Sums of squares for a spin-½ chain with XX, XZ and ZX terms

Each site n ∈ ℤ has a spin ½, with Pauli matrices Xₙ, Yₙ, Zₙ, and

H = Σₙ [XₙXₙ₊₁ − 0.5 (XₙZₙ₊₁ + ZₙXₙ₊₁)].

Bound the ground-state energy per site, e, by writing H as a constant plus squares.

Bounds are rounded outwards (lower ones down, upper ones up). Gaps come from the printed numbers.

Term by term, e ≥ −2. Anticommuting terms do better, with a term shared among its translates where that helps: (−0.25X₁Z₂ − 0.25X₂Z₃)² = 0.125 and (X₁X₂ − 0.25Z₁X₂ − 0.25Z₂X₃)² = 1.125, so e ≥ −√0.125 − √1.125 ≥ −1.415.

A square A†A has a nonnegative mean, and a Pauli string's lies in [−1, 1]. Write ≃ for equality once summed over translates.
A = 5 − 2X₁Z₂ + 4X₂X₃ − 2X₂Z₃ has A†A = 49 − 20X₁Z₂ + 40X₂X₃ − 20X₂Z₃ ≃ 49 + 40X₁X₂ − 40X₁Z₂.
B = 5 + 4X₁X₂ − 2Z₁X₂ − 2Z₂X₃ has B†B = 49 + 40X₁X₂ − 20Z₁X₂ − 20Z₂X₃ ≃ 49 + 40X₁X₂ − 40Z₁X₂.
The summand of H is then ≃ 0.0125 A†A + 0.0125 B†B − 1.225, so e ≥ −1.225.

Matrix-product states of bond dimension χ give e ≤ −1.215990 (χ = 2) and −1.216006 (χ = 4 to 32). From its unrounded means, the best has ⟨A†A⟩ = 0.36 and ⟨B†B⟩ = 0.36. With their weights these contribute 0.00450 + 0.00450 = 0.00900, which up to rounding is its excess over −1.225. The best product state found has −1.207107, which puts the correlation energy at about 0.008899. Gaps to −1.216006 below are fractions of that.

A semidefinite program finds the best squares built from all strings, of limited length, in a window of sites, with leftover terms of H bounded by their size:

most factors | most sites spanned | window | strings | e ≥ | gap | time
1 | 1 | 4 | 13 | −1.415 | 22× | 0.01 s
1 | 1 | 12 | 37 | −1.415 | 22× | 0.02 s
2 | 2 | 4 | 40 | −1.2248 | 99% | 0.01 s
2 | 2 | 10 | 112 | −1.2191 | 35% | 0.1 s
2 | 3 | 6 | 100 | −1.2192 | 36% | 0.08 s
3 | 3 | 4 | 112 | −1.2248 | 99% | 0.05 s
3 | 3 | 6 | 208 | −1.21677 | 8.6% | 0.4 s
2 | 3 | 10 | 184 | −1.2186 | 29% | 0.6 s
3 | 3 | 8 | 304 | −1.216088 | 0.92% | 3 s
3 | 4 | 6 | 397 | −1.21677 | 8.6% | 2 s

So −1.216088 ≤ e ≤ −1.216006. The lower bound comes from the row (3, 3, 8), by a separate certificate that is not printed.

uncertified mean | best row's optimum | trial state
XₙXₙ₊₁ | −0.834 | −0.835
XₙZₙ₊₁ | 0.382 | 0.381
ZₙXₙ₊₁ | 0.382 | 0.381